CN¹²⁺ at a bond length of 0.6: bounding the mean square distance from the axis from both sides by a moment bootstrap

An electron moves around two fixed nuclei on the z axis: A, of charge 7, at z = −0.3, and B, of charge 6, at z = 0.3. Its distances are a from A and b from B. E is the ground-state energy. In atomic units, without the constant Coulomb energy between A and B,
  H = −∇²/2 + V, with V = −7/a − 6/b.
Take it as known from a trial state that E ≤ −35.1946. The trial state's other means are not bounds, however. The task is to bound the mean square distance from the axis in the exact state, without a basis set.

Use the prolate spheroidal coordinates λ = 5(a + b)/3 and μ = 5(a − b)/3, and let p = λ² − μ², so that λ ≥ 1, −1 ≤ μ ≤ 1 and V = 10μ/(3p) − 130λ/(3p). The lowest state is unique and has no nodes, so it is a function of λ and μ. With Δ = ∇²,
  |∇λ|² = 100(λ² − 1)/(9p), |∇μ|² = 100(1 − μ²)/(9p), ∇λ·∇μ = 0, Δλ = 200λ/(9p), Δμ = −200μ/(9p).
The quantity to bound is the mean of O = −9/100 + 9λ²/100 + 9μ²/100 − 9λ²μ²/100. In the trial state, which comes from a large variational calculation, this mean is about 0.040 (computed).

Let ψ be the lowest state, ⟨X⟩ the mean of X with weight |ψ|², and g = ∇ ln ψ. For any function f, ⟨f(H − E)⟩ = 0, which after integrating by parts reads
  ⟨f|g|²/2 + f(V − E) − Δf/4⟩ = 0.
For any vector field Y, integrating by parts gives
  ⟨Y·g + div Y/2⟩ = 0,
where div(h∇v) = ∇h·∇v + hΔv. Here Y and ∇f must stay bounded near the charges, have no jumps, and grow at most like a power, so that no boundary term is left. The bootstrap keeps a few of these identities, forgets that they come from a wave function, and allows any probability distribution of the configuration and of g that satisfies them. The bound is the most extreme mean of any allowed distribution. An identity that this distribution already satisfies can't improve it alone. One that it violates may not either, if other distributions tie with it. To prove a bound, add the identities with multipliers, so that f and Y become sums. Completing the square in g gives
  ⟨f(V − E) − Δf/4 + div Y/2 − |Y|²/(2f)⟩ ≤ 0, provided that f ≥ 0.
As f ≥ 0, this stays true with E raised to −35.1946. Call the function in these brackets U. Then if O + U ≥ C everywhere, ⟨O⟩ ≥ C, and if O − U ≤ C everywhere, ⟨O⟩ ≤ C. “Proved” means that this was verified rigorously for all configurations by Bernstein subdivision. Proved bounds are rounded outwards. Limits are for ε → 0⁺, and a vanishing probability can still add to a mean that is large there. The distributions are rounded, so they meet even the kept identities only to within about 3% of their terms.

Each round scans a list of 26 simple identities (27 for the upper bound) for single additions, taking each f with its matching Y. It also looks for groups, by adding all the identities up to some degree and, if they gain, dropping the least useful in turn. It sets aside additions that gain too little, are numerically doubtful, or would bring more than 6 new identities or 14 in all. Of the rest it keeps the one with the largest estimate of ln(old gap/new gap)/(n + 1), even if another has a better bound. Here n is the number of identities added, and the gap is to the trial state's mean of O. Any other additions shown are picked afterwards, and only if their bounds are worse and don't nearly tie. The tests on the distributions also come afterwards, and play no part in the choice.

First the lower bound. Start with (1) and (2):
  (1) f = 1: ⟨|g|²⟩/2 + 10⟨μ/p⟩/3 − 130⟨λ/p⟩/3 − E = 0.
  (2) Y = ∇λ: ⟨∇λ·g⟩ + 100⟨λ/p⟩/9 = 0.
These alone give nothing beyond the range of O itself (computed).

Round 1. Some of the candidate identities:
  (3) f = λ: ⟨λ|g|²⟩/2 − 50⟨λ/p⟩/9 − 130⟨λ²/p⟩/3 + 10⟨λμ/p⟩/3 − E⟨λ⟩ = 0.
  (4) Y = λ∇λ: ⟨λ∇λ·g⟩ + 50⟨λ²/p⟩/3 − 50⟨1/p⟩/9 = 0.
  (5) Y = ∇μ: ⟨∇μ·g⟩ − 100⟨μ/p⟩/9 = 0.
  (6) f = μ: ⟨μ|g|²⟩/2 + 50⟨μ/p⟩/9 − 130⟨λμ/p⟩/3 + 10⟨μ²/p⟩/3 − E⟨μ⟩ = 0.
  (7) Y = μ∇μ: ⟨μ∇μ·g⟩ + 50⟨1/p⟩/9 − 50⟨μ²/p⟩/3 = 0.
  (8) f = μ²: ⟨μ²|g|²⟩/2 − 50⟨1/p⟩/9 + 50⟨μ²/p⟩/3 − 130⟨λμ²/p⟩/3 + 10⟨μ³/p⟩/3 − E⟨μ²⟩ = 0.
Adding identities to those kept so far would give (computed):
  (3) and (4): no gain (meaning under about 1% of what is left to gain)
  (5), (6), (7) and (8): ⟨O⟩ ≥ 0.015
  (5): no gain
Keep (5), (6), (7) and (8). Leaving one of them out would give, for example (computed):
  (5), (6) and (7) alone: no gain
  (5), (6) and (8) alone: no gain
With f = 0.0021 − 0.00005μ + 0.002μ² and Y = 0.0086∇λ + (0.001 − 0.006μ)∇μ, ⟨O⟩ ≥ 0.013 is proved.
The allowed distribution with the smallest ⟨O⟩ is about this one (computed), which no wave function has:
  probability 0.705 at λ = 1.162, μ = −0.58 (0.17 from A), with g = −3.07∇λ − 1.6∇μ
  probability 0.24 at λ = 1.283, μ = −1 (on the axis, 0.085 from A), with g = −2.07∇λ − 1.69∇μ
  probability 0.055 at λ = 1.48, μ = 1 (on the axis, 0.14 from B), with g = −2.12∇λ + 1.23∇μ

Round 2. Some of the candidate identities, tested on this distribution with E = −35.1946:
  (9) Y = μ∇λ: ⟨μ∇λ·g⟩ + 100⟨λμ/p⟩/9 = 0.
    Here the left side is 9.04 − 9.74 ≈ −0.70.
  (3) as above.
    Here the left side is 31.8 − 7.5 − 71.6 − 2.9 + 42.5 ≈ −7.7.
  (10) Y = λ∇μ: ⟨λ∇μ·g⟩ − 100⟨λμ/p⟩/9 = 0.
    Here the left side is −9.53 + 9.74 ≈ 0.21.
  (11) f = λμ: ⟨λμ|g|²⟩/2 + 10⟨λμ²/p⟩/3 − 130⟨λ²μ/p⟩/3 − E⟨λμ⟩ = 0.
    Here the left side is −18.3 + 2.7 + 45.7 − 24.7 ≈ 5.4.
  (12) f = λ²: ⟨λ²|g|²⟩/2 + 50⟨1/p⟩/9 − 50⟨λ²/p⟩/3 − 130⟨λ³/p⟩/3 + 10⟨λ²μ/p⟩/3 − E⟨λ²⟩ = 0.
    Here the left side is 38.5 + 6.2 − 27.5 − 87.8 − 3.5 + 51.6 ≈ −22.5.
  (13) Y = λ²∇μ: ⟨λ²∇μ·g⟩ − 100⟨λ²μ/p⟩/9 = 0.
    Here the left side is −11.1 + 11.7 ≈ 0.6.
  (14) Y = λμ∇μ: ⟨λμ∇μ·g⟩ + 50⟨λ/p⟩/9 − 50⟨λμ²/p⟩/3 = 0.
    Here the left side is 5.5 + 7.5 − 13.6 ≈ −0.6.
  (4) as above.
    Here the left side is −18.7 + 27.5 − 6.2 ≈ 2.6.
Adding identities to those kept so far would give (computed):
  (9): ⟨O⟩ ≥ 0.0162
  (10): ⟨O⟩ ≥ 0.0152
  (14): ⟨O⟩ ≥ 0.0166
  (3), (9), (10), (11), (12) and (13): ⟨O⟩ ≥ 0.0253
  (3) and (4): no gain
Keep (3), (9), (10), (11), (12) and (13). Leaving one of them out would give, for example (computed):
  (3), (9), (10), (11) and (12) alone: ⟨O⟩ ≥ 0.0203
  (3), (9), (10), (11) and (13) alone: ⟨O⟩ ≥ 0.0180
With f = 0.00876 − 0.0034λ − 0.00307μ + 0.0008λ² + 0.001λμ + 0.0033μ² and Y = (0.0184 − 0.0044μ)∇λ + (0.039 − 0.054λ − 0.015μ + 0.02λ²)∇μ, ⟨O⟩ ≥ 0.0249 is proved.
The allowed distribution with the smallest ⟨O⟩ is about this one (computed), which no wave function has:
  probability 0.552 at λ = 1.341, μ = −0.68 (0.20 from A), with g = −2.56∇λ − 1.53∇μ
  probability 0.16 at λ = 1, μ = −0.46 (between A and B, 0.16 from A), with g = −2.61∇λ − 1.52∇μ
  probability 0.15 at λ = 1.236, μ = 0.66 (0.17 from B), with g = −2.58∇λ + 1.18∇μ
  probability 0.059 at λ = 2.2, μ = −1 (on the axis, 0.36 from A), with g = −2.45∇λ − 3.43∇μ
  probability 0.042 at λ = 2.2, μ = 1 (on the axis, 0.36 from B), with g = −1.85∇λ − 0.26∇μ
  probability 0.032 at λ = 1.06, μ = −1 (on the axis, 0.018 from A), with g = −2.01∇λ − 1.69∇μ
  probability 0.005 at λ = 1, μ = 0.96 (between A and B, 0.012 from B), with g = −1.97∇λ + 1.3∇μ

Round 3. Some of the candidate identities, tested on this distribution with E = −35.1946:
  (15) Y = μ²∇μ: ⟨μ²∇μ·g⟩ + 100⟨μ/p⟩/9 − 200⟨μ³/p⟩/9 = 0.
    Here the left side is −1.81 − 5.40 + 7.05 ≈ −0.16.
  (16) f = λμ²: ⟨λμ²|g|²⟩/2 − 50⟨λ/p⟩/9 + 100⟨λμ²/p⟩/9 − 130⟨λ²μ²/p⟩/3 + 10⟨λμ³/p⟩/3 − E⟨λμ²⟩ = 0.
    Here the left side is 18.3 − 7.3 + 8.5 − 41.4 − 1.2 + 25.3 ≈ 2.2.
  (17) Y = λ²∇λ: ⟨λ²∇λ·g⟩ + 200⟨λ³/p⟩/9 − 100⟨λ/p⟩/9 = 0.
    Here the left side is −32.8 + 46.9 − 14.7 ≈ −0.6.
  (18) Y = μ²∇λ: ⟨μ²∇λ·g⟩ + 100⟨λμ²/p⟩/9 = 0.
    Here the left side is −8.43 + 8.49 ≈ 0.06.
Adding identities to those kept so far would give (computed):
  (15): no gain
  (16): ⟨O⟩ ≥ 0.0283
  (17): ⟨O⟩ ≥ 0.0256
  (18): no gain
Keep (16). With f = 0.009937 − 0.0046λ − 0.00242μ + 0.0007λ² + 0.0005λμ + 0.0006μ² + 0.0018λμ² and Y = (0.01689 − 0.004μ)∇λ + (0.0227 − 0.028λ − 0.0136μ + 0.01λ²)∇μ, ⟨O⟩ ≥ 0.0279 is proved.
One more round was tried, but did not end in a better proved bound.

Now the upper bound. Start with (1) and (2).
No bound is found with these alone, so the search first adds (19) and (20):
  (19) f = λ³: ⟨λ³|g|²⟩/2 + 50⟨λ/p⟩/3 − 100⟨λ³/p⟩/3 − 130⟨λ⁴/p⟩/3 + 10⟨λ³μ/p⟩/3 − E⟨λ³⟩ = 0.
  (20) Y = λ³∇λ: ⟨λ³∇λ·g⟩ + 250⟨λ⁴/p⟩/9 − 50⟨λ²/p⟩/3 = 0.
With f = 0.00124λ³ − 0.001 and Y = (0.002 + 0.0016λ³)∇λ, ⟨O⟩ ≤ 0.172 is proved.

Round 1. Adding identities to those kept so far would give (computed):
  (14): ⟨O⟩ ≤ 0.079
  (6) and (9): ⟨O⟩ ≤ 0.168
  (4): no gain
Keep (14). With f = 0.0027λ³ − 0.0012 and Y = (0.006λ³ − 0.000004)∇λ − 0.006λμ∇μ, ⟨O⟩ ≤ 0.08 is proved.
The allowed distribution with the largest ⟨O⟩ is about this one (computed), which no wave function has:
  probability 0.42 at λ = 1.171, μ = −0.89 (0.084 from A), with g = −3.07∇λ − 1.99∇μ
  probability 0.43 at λ = 1.73, μ = −0.1 (0.49 from A), with g = −2.43∇λ − 0.081∇μ
  probability 0.15 at λ = 1, μ = −0.8 (between A and B, 0.060 from A), with g = −4∇λ − 3.2∇μ

Round 2. Some of the candidate identities, tested on this distribution with E = −35.1946:
  (9) as above.
    Here the left side is 8.9 − 12.4 ≈ −3.5.
  (5) as above.
    Here the left side is −8.8 + 11.0 ≈ 2.2.
  (18) as above.
    Here the left side is −7.4 + 10.5 ≈ 3.1.
  (15) as above.
    Here the left side is −6.1 − 11.0 + 16.1 ≈ −1.0.
  (12) as above.
    Here the left side is 61 + 7 − 31 − 101 − 4 + 71 ≈ 3.
  (17) as above.
    Here the left side is −35.8 + 51.7 − 16.8 ≈ −0.9.
  (10) as above.
    Here the left side is −9.5 + 12.4 ≈ 2.9.
  (4) as above.
    Here the left side is −24.2 + 30.7 − 7.1 ≈ −0.6.
Adding identities to those kept so far would give (computed):
  (9): ⟨O⟩ ≤ 0.078
  (5), (12), (15), (17) and (18): ⟨O⟩ ≤ 0.056
  (10): ⟨O⟩ ≤ 0.076
  (5): ⟨O⟩ ≤ 0.076
  (4): ⟨O⟩ ≤ 0.078
Keep (5), (12), (15), (17) and (18). Leaving one of them out would give, for example (computed):
  (5), (15), (17) and (18) alone: ⟨O⟩ ≤ 0.062
  (5), (12), (15) and (18) alone: ⟨O⟩ ≤ 0.062
With f = 0.0093 − 0.008λ² + 0.00535λ³ and Y = (0.0135 − 0.018λ² + 0.008μ² + 0.0132λ³)∇λ + (0.004 − 0.0104λμ − 0.003μ²)∇μ, ⟨O⟩ ≤ 0.0573 is proved.
The allowed distribution with the largest ⟨O⟩ is about this one (computed), which no wave function has:
  probability 0.557 at λ = 1.246, μ = −0.59 (0.20 from A), with g = −1.92∇λ − 1.47∇μ
  probability 0.2 at λ = 1.42, μ = −1 (on the axis, 0.13 from A), with g = −2.71∇λ − 1.86∇μ
  probability 0.13 at λ = 2.1, μ = 0 (in the midplane), with g = −2.39∇λ − 0.17∇μ
  probability 0.085 at λ = 1, μ = 0.77 (between A and B, 0.069 from B), with g = −2.02∇λ + 0.87∇μ
  probability 0.028 at λ = 1, μ = −0.89 (between A and B, 0.033 from A), with g = −2.26∇λ − 1.64∇μ

Round 3. Some of the candidate identities, tested on this distribution with E = −35.1946:
  (21) f = μ³: ⟨μ³|g|²⟩/2 − 50⟨μ/p⟩/3 + 100⟨μ³/p⟩/3 − 130⟨λμ³/p⟩/3 + 10⟨μ⁴/p⟩/3 − E⟨μ³⟩ = 0.
    Here the left side is −10.1 + 7.1 − 9.7 + 17.2 + 1.4 − 10.4 ≈ −4.5.
  (22) Y = μ³∇λ: ⟨μ³∇λ·g⟩ + 100⟨λμ³/p⟩/9 = 0.
    Here the left side is 7.14 − 4.42 ≈ 2.72.
  (9) as above.
    Here the left side is 9.24 − 6.43 ≈ 2.81.
  (10) as above.
    Here the left side is −5.94 + 6.43 ≈ 0.49.
Adding identities to those kept so far would give (computed):
  (21) and (22): ⟨O⟩ ≤ 0.0536
  (9): ⟨O⟩ ≤ 0.0550
  (10): ⟨O⟩ ≤ 0.0552
Keep (21) and (22). Leaving one of them out would give, for example (computed):
  (21) alone: ⟨O⟩ ≤ 0.0553
  (22) alone: ⟨O⟩ ≤ 0.0545
With f = 0.01105 − 0.0077λ² + 0.005112λ³ + 0.0009μ³ and Y = (0.01628 − 0.017λ² + 0.0104μ² + 0.0125λ³ + 0.003μ³)∇λ + (0.006 − 0.013λμ − 0.005μ²)∇μ, ⟨O⟩ ≤ 0.054 is proved.

Round 4. Adding identities to those kept so far would give (computed):
  (8): ⟨O⟩ ≤ 0.0518
  (8) and (9): ⟨O⟩ ≤ 0.0511
  (9): no gain
  (7): no gain
Keep (8) and (9). With f = 0.01727 − 0.0046λ² + 0.004μ² + 0.003856λ³ + 0.0038μ³ and Y = (0.0288 + 0.002μ − 0.008λ² + 0.022μ² + 0.0086λ³ + 0.007μ³)∇λ + (0.0142 − 0.025λμ − 0.0084μ²)∇μ, ⟨O⟩ ≤ 0.0516 is proved.

Together, 0.0279 ≤ ⟨O⟩ ≤ 0.0516.